Exactly solvable pieces for the SU(3) Heisenberg model on a modulated triangular lattice, J = (1/2, 1, 3/4, 1)

SU(3) spins, each with three colours, sit on an infinite triangular lattice with a periodic pattern of couplings. Its 2D cell has four sites (A1, A2, B, C), and B(−1,1) is B shifted by (−1,1) cells. Each cell's twelve bonds form four symmetry classes:
class 1, J₁ = 1/2: A1–B, A1–B(−1,1), A2–B, A2–B(0,1) (making a connected net)
class 2, J₂ = 1: A1–A2, A1–A2(−1,0) (making chains)
class 3, J₃ = 3/4: B–C, B–C(1,0) (making chains)
class 4, J₄ = 1: A1–C, A1–C(0,1), A2–C(1,0), A2–C(0,1) (making a connected net)
H = Σ J Pᵢⱼ counts each bond once, and Pᵢⱼ swaps two sites' colours. Bound the ground-state energy per site, e.

Decimal bounds are rounded outwards (lower ones down, upper ones up). Gaps and percentages come from the printed numbers.

Let pₖ be the mean of ⟨P⟩ over class k. The classes have 1, 1/2, 1/2 and 1 bonds per site, so e = (1/2)p₁ + (1/2)p₂ + (3/8)p₃ + p₄. An operator inequality on a small piece, averaged over its symmetry copies, constrains p₁, p₂, p₃ and p₄ in any state. Minimizing e under such constraints gives a lower bound. A piece's sites are numbered as listed. The sum C of all swaps within a set equals Σ (column − row) over the boxes of its Young diagram, which has at most three rows, and subsets' diagrams combine by the Littlewood–Richardson rule. Diagrams are given by row lengths, in the order of the C terms.

Single bonds allow −1 ≤ p₁, p₂, p₃, p₄ ≤ 1, so e ≥ −19/8, with the optimum p = (−1, −1, −1, −1).

Stars.
(a) On the four-arm star {C, A1, B, A1(0,−1), B(−1,0)}, P₁₂+P₁₃+P₁₄+P₁₅ = C(1…5) − C(2…5) has minimum −2, at [2,2,1] [2,2] (C = −2, 0) and [3,1,1] [3,1] (C = 0, 2), and next −1, at [4,1] [4] (C = 5, 6). Its bonds 1–3, 1–5 (class 3) and 1–2, 1–4 (class 4) give 2p₃ + 2p₄ ≥ −2, which the last optimum's −4 violates.
(b) On the six-arm star {A1, A2, B, C, A2(−1,0), C(0,1), B(−1,1)}, P₁₂+P₁₃+P₁₄+P₁₅+P₁₆+P₁₇ = C(1…7) − C(2…7) has minimum −2, at [3,3,1] [3,3] (C = 1, 3), [4,2,1] [4,2] (C = 3, 5) and [5,1,1] [5,1] (C = 7, 9), and next −1. Its bonds 1–3, 1–7 (class 1), 1–2, 1–5 (class 2) and 1–4, 1–6 (class 4) give 2p₁ + 2p₂ + 2p₄ ≥ −2, which the last optimum's −6 violates.
(c) The six-arm star {C, A1, B, A1(0,−1), A2(−1,0), A2(0,−1), B(−1,0)} has the levels of (b). Its bonds 1–3, 1–7 (class 3) and 1–2, 1–4, 1–5, 1–6 (class 4) give 2p₃ + 4p₄ ≥ −2, which the last optimum's −6 violates.
By (a), (b) and (c), e = (1/8)(2p₃ + 2p₄) + (1/4)(2p₁ + 2p₂ + 2p₄) + (1/16)(2p₃ + 4p₄) ≥ −1/4 − 1/2 − 1/8 = −7/8, now at p = (0, −1, −1, 0).

Simplices gain nothing, as p = (0, −1, −1, 0) still satisfies all 3 inequalities kept for these pieces, which aren't listed here.

Complete multipartite pieces.
(d) On the square {A1, A2, B, C(0,1)} (opposite corners first), P₁₃+P₁₄+P₂₃+P₂₄ = C(1…4) − C(3,4) − C(1,2) has minimum −2, at [2,1,1] [2] [1,1] (C = −2, 1, −1) and [2,2] [2] [2] (C = 0, 1, 1), up to swapping like groups of sites, and next 0, for example at [2,1,1] [1,1] [1,1] (C = −2, −1, −1). Its bonds 1–3, 2–3 (class 1) and 1–4, 2–4 (class 4) give 2p₁ + 2p₄ ≥ −2, which the last optimum's 0 satisfies.
They gain nothing, as p = (0, −1, −1, 0) still satisfies both inequalities kept for these pieces. The other is p₁ + p₂ + p₃ + p₄ ≥ −2, from equal weights on the square {A1, B, A2, C} (opposite corners first).

Pieces with weighted inner bonds gain nothing, as p = (0, −1, −1, 0) still satisfies all 108 inequalities kept for these pieces, which aren't listed here.

Trial states give upper bounds.
A group of n sites, antisymmetrized in n colours, has P = −1 inside. Between groups of n and m sites with s colours in common, ⟨P⟩ = s/(nm).
Colour {A1, A2(−1,0)} with 1,2, {A2, A1(1,0)} with 1,3, {B, C(1,0)} with 2,3 and {C, B(−1,0)} with 2,3, and repeat by (1,1) and (1,−1). Then p₁ = 1/4, p₂ = (2 × (−1) + 2 × 1/4)/4 = −3/8, p₃ = (2 × (−1) + 2 × 1/2)/4 = −1/4 and p₄ = 1/4, so e ≤ 3/32 = 0.09375.
Colour {A1, C(0,1), B(−1,1)} with 1,2,3, {A2, A1(1,0), B(0,1)} with 1,2,3, {B, C, A2(0,−1)} with 1,2,3 and {A1(0,1), A2(0,1), C(0,2)} with 1,2,3, and repeat by (1,1) and (1,−2). Then p₁ = (4 × (−1) + 8 × 1/3)/12 = −1/9, p₂ = (2 × (−1) + 4 × 1/3)/6 = −1/9, p₃ = (2 × (−1) + 4 × 1/3)/6 = −1/9 and p₄ = (4 × (−1) + 8 × 1/3)/12 = −1/9, so e ≤ −19/72 < −0.2638.
Random colours have e = 19/24, and the second state gains 19/18 on that.

Each row keeps the pieces above it, except in the last column. Gaps run from the exact fractions above to the −19/72 of the second state, relative to that gain.
pieces added | inequalities kept for these pieces (the strongest for each left side) | e ≥ | gap | e ≥ from these and single bonds
single bonds | 8 | −2.3750 | 200% | −2.3750
stars | 25 | −0.8750 | 58% | −0.8750
simplices | 3 | −0.8750 | 58% | −2.3750
complete multipartite pieces | 2 | −0.8750 | 58% | −1.5000
pieces with weighted inner bonds | 108 | −0.8750 | 58% | −1.2084
The last column also rests on:
  p₁ + p₂ + 2p₃ + 4p₄ ≥ −4, from weights 2 (3–4, 3–5) and 1 (1–2, 1–3, 1–4, 1–5) on the 5-site piece {A1, C, C(0,1), A2, B(−1,1)}
  2p₁ + 2p₂ + p₃ + 3p₄ ≥ −4, from weights 2 (3–4, 3–5) and 1 (1–2, 1–3, 1–4, 1–5) on the 5-site piece {C, A1(0,−1), A1, B, A2(−1,0)}
  for complete multipartite pieces, e = (1/8)p₂ + (1/2)p₄ + (1/16)(2p₁ + 2p₄) + (3/8)(p₁ + p₂ + p₃ + p₄) ≥ −1/8 − 1/2 − 1/8 − 3/4 = −3/2
  for pieces with weighted inner bonds, e = (1/24)p₄ + (1/12)(p₁ + p₂ + 2p₃ + 4p₄) + (5/24)(2p₁ + 2p₂ + p₃ + 3p₄) ≥ −1/24 − 1/3 − 5/6 = −29/24
Of the inequalities kept in all rows together, 131 aren't printed above, as no bound in the table needs them.

So −0.8750 ≤ e ≤ −0.2638. The second state leaves slack 14/9 in (a), 4/3 in (b) and 4/3 in (c). Multiplied by 1/8, 1/4 and 1/16, that is 32%, 55% and 14% of the gap of 11/18 (101% in all, owing to rounding).

With unweighted pieces alone, the bound depends on the number of colours as follows:
colours | inequalities that decide | e ≥
2 | 2p₂ ≥ −1 (two-arm star); p₂ + 2p₄ ≥ 0 (triangle); p₁ + p₃ + p₄ ≥ 0 (triangle); 2p₁ + p₂ ≥ 0 (triangle) | −1/16
3 | 2p₃ + 2p₄ ≥ −2 (four-arm star); 2p₁ + 2p₂ + 2p₄ ≥ −2 (six-arm star); 2p₃ + 4p₄ ≥ −2 (six-arm star) | −7/8
4 | p₂ ≥ −1 (bond); 2p₁ + 2p₂ + 2p₄ ≥ −3 (six-arm star); 4p₁ + 2p₃ ≥ −3 (six-arm star); 2p₃ + 4p₄ ≥ −3 (six-arm star) | −5/4
5 | p₃ ≥ −1 (bond); 2p₁ + 2p₂ + 2p₄ ≥ −4 (six-arm star); 2p₃ + 4p₄ ≥ −4 (six-arm star) | −13/8
6 | p₃ ≥ −1 (bond); 2p₁ + 2p₂ + 2p₄ ≥ −5 (six-arm star); 2p₃ + 4p₄ ≥ −5 (six-arm star) | −2
8 | p₁ ≥ −1 (bond); p₂ ≥ −1 (bond); p₃ ≥ −1 (bond); p₄ ≥ −1 (bond) | −19/8